Building the Kantorovich potential of three electrons on 13 sites of a square lattice

A finite lattice model has three electrons, at most one per site. The sites are A (1,0), B (2,0), C (3,0), D (1,1), E (2,1), F (3,1), G (0,2), H (1,2), J (3,2), K (1,3), L (2,3), M (3,3), P (4,3):

    A B C
    D E F
  G H   J
    K L M P

The screened pair energy 100 exp(−r/5)/r is rounded to w = 82, 53, 34, 29, 20, 18, 17, 13, 11, 10 at squared distances r² = 1, 2, 4, 5, 8, 9, 10, 13, 17, 18. The mean occupations are ρ = A 0.5, B 0.2, C 0.1, D 0.2, E 0.2, F 0.1, G 0.2, H 0.3, J 0.1, K 0.5, L 0.3, M 0.2, P 0.1. A plan is a mixture of configurations (lists of occupied sites) with these means, and V is the least mean repulsion of any plan. No quantum state with these occupations has less.

The pair energies are
   B  C  D  E  F  G  H  J  K  L  M  P
A 82 34 82 53 29 29 34 20 18 17 13 10
B    82 53 82 53 20 29 29 17 18 17 13
C       29 53 82 13 20 34 13 17 18 17
D          82 34 53 82 29 34 29 20 13
E             82 29 53 53 29 34 29 20
F                17 29 82 20 29 34 29
G                   82 18 53 29 17 11
H                      34 82 53 29 17
J                         29 53 82 53
K                            82 34 18
L                               82 34
M                                  82

Given any potential u on the sites, call a configuration's repulsion minus its sum of u its net energy. If c is the lowest of the 286 net energies, averaging gives V ≥ c + Σ u_i ρ_i. Start from the Hartree potential Σ_{j≠i} w_ij ρ_j, rounded: u = A 85, B 116, C 87, D 143, E 132, F 105, G 104, H 139, J 110, K 100, L 117, M 95, P 67. The lowest is BDL, with c = 100 − 116 − 143 − 117 = −276, so V ≥ −276 + 324.2 = 48.2.

If every lowest configuration has at most k electrons in a set S, but ρ(S) > k, raising u on S by δ gains δ(ρ(S) − k), until a fuller configuration ties. Each step scans many sets for an S with a large gain. It lists the configurations that are lowest, then one that ties with them soonest and its present net energy.
1. S = AEK has ρ = 1.2 but gets none from BDL. DJK has 1 there, at 92 − 143 − 110 − 100 = −261, so δ = 15. Now u = (100, 116, 87, 143, 147, 105, 104, 139, 110, 115, 117, 95, 67), c = −276, V ≥ 66.2.
2. S = AP has ρ = 0.6 but gets none from BDL, DJK, EGL. BHP has 1 there, at 59 − 116 − 139 − 67 = −263, so δ = 13. Now u = (113, 116, 87, 143, 147, 105, 104, 139, 110, 115, 117, 95, 80), c = −276, V ≥ 74.
3. S = ACFGHKLMP has ρ = 2.3 but gets at most 2 from BDL, BHP, DJK, EGL, EHP. AHM has 3 there, at 76 − 113 − 139 − 95 = −271, so δ = 5. Now u = (118, 116, 92, 143, 147, 110, 109, 144, 110, 120, 122, 100, 85), c = −286, V ≥ 75.5.
4. S = ABCFGJKLMP has ρ = 2.3 but gets at most 2 from AHM, AHP, BHP, EGL, EHP. AFK has 3 there, at 67 − 118 − 110 − 120 = −281, so δ = 5. Now u = (123, 121, 97, 143, 147, 115, 114, 144, 115, 125, 127, 105, 90), c = −296, V ≥ 77.
5. S = CHKL has ρ = 1.2 but gets 1 from AFK, AHM, AHP, AJK, BHP, EGL. BHL has 2 there, at 100 − 121 − 144 − 127 = −292, so δ = 4. Now u = (123, 121, 101, 143, 147, 115, 114, 148, 115, 129, 131, 105, 90), c = −300, V ≥ 77.8.
6. S = CGHK has ρ = 1.1 but gets 1 from AFK, AHM, AHP, AJK, BHL, BHP, CDL, EGL. CDK has 2 there, at 76 − 101 − 143 − 129 = −297, so δ = 3. Now u = (123, 121, 104, 143, 147, 115, 117, 151, 115, 132, 131, 105, 90), c = −303, V ≥ 78.1.
7. S = ABDEKLMP has ρ = 2.2 but gets 2 from AFK, AHM, AHP, AJK, BHL, BHP, CDK, CDL, EGL. AEK has 3 there, at 100 − 123 − 147 − 132 = −302, so δ = 1. Now u = (124, 122, 104, 144, 148, 115, 117, 151, 115, 133, 132, 106, 91), c = −305, V ≥ 78.3.
8. S = ABDGKLMP has ρ = 2.2 but gets 2 from AEK, AFK, AHM, AHP, AJK, BHL, BHP, CDK, CDL, EGL, EKP. BGL has 3 there, at 67 − 122 − 117 − 132 = −304, so δ = 1. Now u = (125, 123, 104, 145, 148, 115, 118, 151, 115, 134, 133, 107, 92), c = −307, V ≥ 78.5.

No set is short now, yet the lowest configurations still can't be mixed into ρ. Maximizing over all potentials at once, a linear program, gives u = (125, 123, 103, 146, 148, 115, 136, 169, 115, 158, 139, 113, 92), c = −331 and V ≥ 78.6. Its lowest configurations do yield a plan, which attains that bound:
probability | configuration | repulsion | sum of u
0.2 | AHM | 34 + 13 + 29 = 76 | 407
0.1 | AEK | 53 + 18 + 29 = 100 | 431
0.1 | AFK | 29 + 18 + 20 = 67 | 398
0.1 | AJK | 20 + 18 + 29 = 67 | 398
0.1 | BGL | 20 + 18 + 29 = 67 | 398
0.1 | BHL | 29 + 18 + 53 = 100 | 431
0.1 | CDK | 29 + 13 + 34 = 76 | 407
0.1 | DKP | 34 + 13 + 18 = 65 | 396
0.1 | EGL | 29 + 34 + 29 = 92 | 423
Hence V = 0.2·76 + 0.1·100 + 0.1·67 + 0.1·67 + 0.1·67 + 0.1·100 + 0.1·76 + 0.1·65 + 0.1·92 = 78.6, which is 83.53 below the mean field, Σ_{i<j} w_ij ρ_i ρ_j = 162.13. Relative to that 83.53, the gap was 36% initially, 5.5% after step 2, 1.9% after step 4, 0.60% after step 6 and 0.12% after step 8.